Lowest level of a quantum-well structure with 250 meV barriers

In this cross-section the outer rectangles reach to infinity. The inner columns are 8, 6 and 3 nm wide, and the inner rows, from the top, 6 and 8 nm high.

  1   [2]   3    4    5
 [6]  [7]  [8]   9   10
 11   12  [13] [14]  15
 16   17   18   19   20

Brackets mark the well material, with V = 0 and effective mass m = 0.045. Elsewhere V = 250 meV and m = 0.08. Bound the lowest level E of −∇·c∇ + V in the plane, where c = (38.1/m) meV·nm², and its binding energy below the continuum of the quantum wells. Where is the coarse lower bound's slack?

Bounds, including those on the binding energy, are rounded outwards (lower ones down, upper ones up). Gaps and binding energies come from the printed bounds.

In meV and nm, c = 846.7 in the well and 476.3 outside. Motion along any one column or row costs at least that line's one-dimensional lowest level ε.

line | well widths | ε ≥
column 1, 6, 11, 16 | 6 nm | 71.3
column 2, 7, 12, 17 | unbounded | 0
column 3, 8, 13, 18 | 14 nm | 23.4
column 4, 9, 14, 19 | 8 nm | 50.6
column 5, 10, 15, 20 | no well | 250
row 1, 2, 3, 4, 5 | 8 nm | 50.6
row 6, 7, 8, 9, 10 | unbounded | 0
row 11, 12, 13, 14, 15 | 9 nm | 43.5
row 16, 17, 18, 19, 20 | no well | 250

The outermost lines put the continuum's edge between 50.696 and 50.697. With ε as the potential along the other axis, and the smaller c throughout, the adiabatic bound is E ≥ 19.2 by columns and 27.2 by rows. Hard walls around an 8 nm strip give E ≤ 846.7×π²/64 ≤ 130.6, too high to show binding.

Hersch's method gives each shared border its own number p, and adds p∫ψ² over that border to the energy on one side and −p∫ψ² on the other, which changes nothing in total. Each rectangle then separates into intervals with these Robin coefficients at their ends (c∂ψ/∂n + pψ = 0), and E is at least the lowest rectangle's level. The table gives each interval's two coefficients and its ground state, with rounded constants and coordinates measured within the rectangle, and adds up the exact levels, each rounded down.

rectangle | x ends: ground state | y ends: ground state | level ≥
1 | (open, −280): exp(0.588x) | (−130, open): exp(−0.273y) | 250 − 164.7 − 35.5 = 49.8
2 | (280, 290): cos(0.239x − 0.95) | (−40, open): exp(−0.0472y) | 48.1 − 1.9 = 46.2
3 | (−290, 150): cosh(0.609(6−x) + 0.57) | (−110, open): exp(−0.231y) | 250 − 176.8 − 25.5 = 47.7
4 | (−150, 280): sinh(0.273(3−x) + 0.50) | (−280, open): exp(−0.588y) | 250 − 35.6 − 164.7 = 49.7
5 | (−280, open): exp(−0.588x) | (−130, open): exp(−0.273y) | 250 − 164.7 − 35.5 = 49.8
6 | (open, −80): exp(0.0945x) | (310, 130): cos(0.252y − 0.97) | −7.6 + 53.9 = 46.3
7 | (80, 20): cos(0.113x − 0.70) | (270, 40): sin(0.205y + 0.57) | 10.7 + 35.4 = 46.1
8 | (−20, 300): sin(0.165(6−x) + 0.44) | (50, 110): cos(0.167y − 0.34) | 23.1 + 23.5 = 46.6
9 | (−300, 260): cosh(0.632(3−x) + 1.3) | (−90, 280): sinh(0.160(6−y) + 0.28) | 250 − 190.3 − 12.2 = 47.5
10 | (−260, open): exp(−0.546x) | (−170, 130): cosh(0.358(6−y) + 1.0) | 250 − 142.0 − 61.2 = 46.8
11 | (open, −10): exp(0.0210x) | (310, −310): exp(0.651y) | 250 − 0.3 − 201.8 = 47.9
12 | (10, −150): cosh(0.318x + 0.066) | (50, −270): cosh(0.567y + 0.19) | 250 − 48.3 − 153.2 = 48.5
13 | (150, 130): cos(0.217x − 0.69) | (330, −50): sin(0.0977y + 0.25) | 39.8 + 8.0 = 47.8
14 | (−130, 330): sin(0.124(3−x) + 0.31) | (330, 90): sin(0.199y + 0.47) | 12.9 + 33.4 = 46.3
15 | (−330, open): exp(−0.693x) | (230, 170): sin(0.255y + 0.49) | 250 − 228.7 + 30.8 = 52.1
16 | (open, −10): exp(0.0210x) | (open, −310): exp(0.651y) | 250 − 0.3 − 201.8 = 47.9
17 | (10, −300): cosh(0.630x + 0.033) | (open, −50): exp(0.105y) | 250 − 189.1 − 5.3 = 55.6
18 | (300, 40): sin(0.252x + 0.38) | (open, −330): exp(0.693y) | 250 + 30.2 − 228.7 = 51.5
19 | (−40, 210): sin(0.245(3−x) + 0.51) | (open, −330): exp(0.693y) | 250 + 28.4 − 228.7 = 49.7
20 | (−210, open): exp(−0.441x) | (open, −230): exp(0.483y) | 250 − 92.6 − 111.1 = 46.3

Hence E ≥ 46.1, set by rectangle 7. Subdividing tightens this. Each row below uses the optimal p on its grid for the lower bound, and Rayleigh–Ritz with piecewise biquadratic functions for the upper one. Those end in exponential tails.

parts per inner side | per open side | numbers p | lower | upper | gap/binding | time
1 | 1 | 31 | 46.61 | 58.03 | 1366% | 10 ms
2 | 2 | 142 | 49.23 | 50.71 | 177% | 30 ms
4 | 4 | 604 | 49.69 | 49.89 | 24% | 80 ms
8 | 8 | 2488 | 49.815 | 49.862 | 5.6% | 0.4 s
16 | 17 | 10676 | 49.848 | 49.860 | 1.4% | 2.9 s

It binds by 0.836 to 0.849 meV (the table divides by the first), where the adiabatic bound allows 23.5 and the certificate 4.6.

With undivided rectangles, the best p makes all 20 levels equal, and their Lagrange multipliers act as probabilities. On the best trial state the 20 inequalities have a total slack of 49.860 − 46.61 ≈ 3.3. The shares, uncertified, are:

rectangle | multiplier | trial probability | slack
2 | 48.2% | 61.8% | 6.3%
7 | 19.8% | 16.9% | 8.3%
8 | 9.5% | 5.9% | 9.2%
6 | 8.7% | 4.3% | 6.9%
13 | 5.9% | 3.0% | 3.8%
3 | 2.2% | 3.0% | 24.4%
1 | 2.3% | 2.9% | 30.0%
12 | 1.1% | 1.0% | 8.8%
14 | 1.3% | 0.6% | 0.5%
9 | 0.3% | 0.2% | 1.0%
the other ten together | 0.7% | 0.4% | 0.8%